A bulk exciton with Rashba coupling in both bands

In effective atomic units, H = ½p² + 0.75(σ_xp_y − σ_yp_x) + 0.2(τ_xp_y − τ_yp_x) − 1/r describes the relative motion at zero total momentum, with Pauli matrices σ and τ for the two carriers and no exchange. Enclose E, the lowest level with J_z = L_z + (σ_z + τ_z)/2 = 1 and odd parity in z, in the 3D continuum.

Bounds are rounded outwards (lower ones down, upper ones up). Gaps and percentages come from the printed numbers.

Without the attraction, H₀ has the lowest band ½p² − √((0.95p_y)² + (0.95p_x)²). Its minimum is at |p| = 0.95, where the energy is E₀ = −0.95²/2 = −0.45125.

Absorbing the coupling into a matrix gauge field costs at most (0.9025 + 0.9025)/2, so the diamagnetic inequality in z > 0 gives E ≥ −0.125 − 0.9025 = −1.0275. Giving 0.17p² to the attraction puts its lowest level in this sector, n = 2, at −0.125/0.34. Then the band of H₀ − 0.17p² starts at −0.95²/1.32 = −361/528. Together, E ≥ −1.0514. From above, the trial function r e^(−λr) with nℓ, m, spin = 2p, 0, ↑↑ has ⟨H⟩ = 0.5λ² − 0.5λ, and λ = 0.5 gives E ≤ −0.125.

To prove E ≥ ε, show that H − ε has no negative eigenvalue. For a share t of the kinetic energy, write H − ε = [t(p² + λ²)/2 − 1/r] + W. The bracket is diagonal in the Sturmians, which are Coulomb functions with the common exponent λ and ⟨1/r⟩ = 1. Its entries are tλn − 1, with n = radial nodes + ℓ + 1, so only the first few are negative. If W ≥ 0, then W ≥ WP(PWP)⁻¹PW for any projector P (Aronszajn), and with P on a few Sturmians that leaves a finite matrix. For one function φ, with w = ⟨s, Wφ⟩ on each Sturmian s, the determinant changes sign, so that one negative eigenvalue is lifted, if ⟨φ, Wφ⟩ + Σw²/(tλn − 1) < 0. Sturmians left out of a table have w = 0.

Take t = 0.29, λ = 1.3 and ε = −0.89. Then the band of H₀ − 0.145p² starts at −0.95²/1.42 = −361/568. That is at least ε + tλ²/2 = −0.64495, so W ≥ 0. For the single Sturmian φ with nℓ, m, spin = 2p, 0, ↑↑,
  Wφ = [1.846/r + 0.045 + 0.75(σ_xp_y − σ_yp_x) + 0.2(τ_xp_y − τ_yp_x)]φ.
The table has each operator's element between s and φ at λ = 1. By scaling, w is their sum with the weights 0.045/1.3 ≈ 0.034615, 0.75 and 0.2, plus 1.846 for s = φ.
s (nℓ, m, spin) | overlap | σ_xp_y − σ_yp_x | τ_xp_y − τ_yp_x | w | tλn − 1 | w²/(tλn − 1)
2p, 0, ↑↑ | 2 | 0 | 0 | 1.915 | −0.246 | −14.91
3p, 0, ↑↑ | −1 | 0 | 0 | −0.03462 | 0.131 | 0.0091
3d, 1, ↑↓ | 0 | 0 | −√2 | −0.2828 | 0.131 | 0.6105
3d, 1, ↓↑ | 0 | −√2 | 0 | −1.061 | 0.131 | 8.593
The last column and ⟨φ, Wφ⟩ = 1.915 add up to −3.8 < 0. That lifts the bracket's only negative entry, so E ≥ −0.89.

Now P takes all Sturmians with n ≤ N. The upper bound is Rayleigh–Ritz's in the same shells, with its own λ, and both are checked in interval arithmetic.
N | functions | λ | t | lower | upper | gap/binding | seconds, given λ
2 | 1 | 1.3 | 0.29 | −0.89 | −0.12 | 4.5 | 0.008
3 | 4 | 1.2 | 0.25 | −0.79 | −0.38 | 2.4 | 0.008
4 | 9 | 1.2 | 0.21 | −0.73 | −0.51 | 1.3 | 0.008
6 | 25 | 1.2 | 0.16 | −0.658 | −0.597 | 0.36 | 0.01
8 | 49 | 1.2 | 0.143 | −0.6307 | −0.6162 | 0.085 | 0.02
11 | 100 | 1.2 | 0.137 | −0.62244 | −0.62125 | 0.0070 | 0.03
15 | 196 | 1.2 | 0.137 | −0.621787 | −0.621757 | 1.8e-4 | 0.08
21 | 400 | 1.2 | 0.137 | −0.621772181 | −0.621772097 | 4.9e-7 | 0.3
The binding energy obeys 0.170522097 ≤ E₀ − E ≤ 0.170522181, and relative gaps use its lower end. The earlier lower bounds fall short of the best upper one by 238% (diamagnetic inequality), 252% (shared kinetic energy) and 157% (one-function projection).

Perturbation theory from −1/8 adds −0.6025 (ℓ = 2) at second order. Its total, −0.728, is below the best lower bound by 62% of the binding energy.

Keeping only the lowest angular momenta, at N = 15 and the same λ, with t searched afresh:
max ℓ | its weight in ψ at N = 21 (uncertified) | lower | upper
1 | 0.1248 | −0.88 | −0.12
2 | 0.2865 | −0.79 | −0.38
3 | 0.2603 | −0.73 | −0.531
4 | 0.1535 | −0.680 | −0.576
5 | 0.0931 | −0.654 | −0.602

The best Ritz function's moments (uncertified), with the first trial's in brackets, are ⟨1/r⟩ ≈ 0.301 (0.250), ⟨r⟩ ≈ 4.08 (5.00), ⟨σ_xp_y − σ_yp_x⟩ ≈ −0.994 (0), ⟨τ_xp_y − τ_yp_x⟩ ≈ −0.985 (0), ⟨σ_z⟩ ≈ 0.0368 (1.00) and ⟨σ·τ⟩ ≈ 0.994 (1.00).

Other levels, bounded the same way:
sector | level | lower | upper | level − E ≥ | ≤
J_z = 0, even mirror parity, even in z | 1 | −1.16170 | −1.16166 | −0.53993 | −0.53988
J_z = 0, odd mirror parity, even in z | 1 | −0.75389 | −0.75388 | −0.13212 | −0.13210
J_z = 1, even in z | 1 | −1.04211 | −1.04209 | −0.42034 | −0.42031

The sector's lowest level of H + g(σ_xp_y − σ_yp_x) is concave in g, and its slope is the mean ⟨σ_xp_y − σ_yp_x⟩. So the chords between lower bounds at ±g and E ≤ −0.621772097 enclose that mean.
g | lower at g | lower at −g | mean ≥ | ≤
0.2 | −0.839645940 | −0.441786301 | −1.09 | −0.89
0.02 | −0.641845563 | −0.602077723 | −1.004 | −0.984
0.002 | −0.623762459 | −0.619785707 | −0.9952 | −0.9931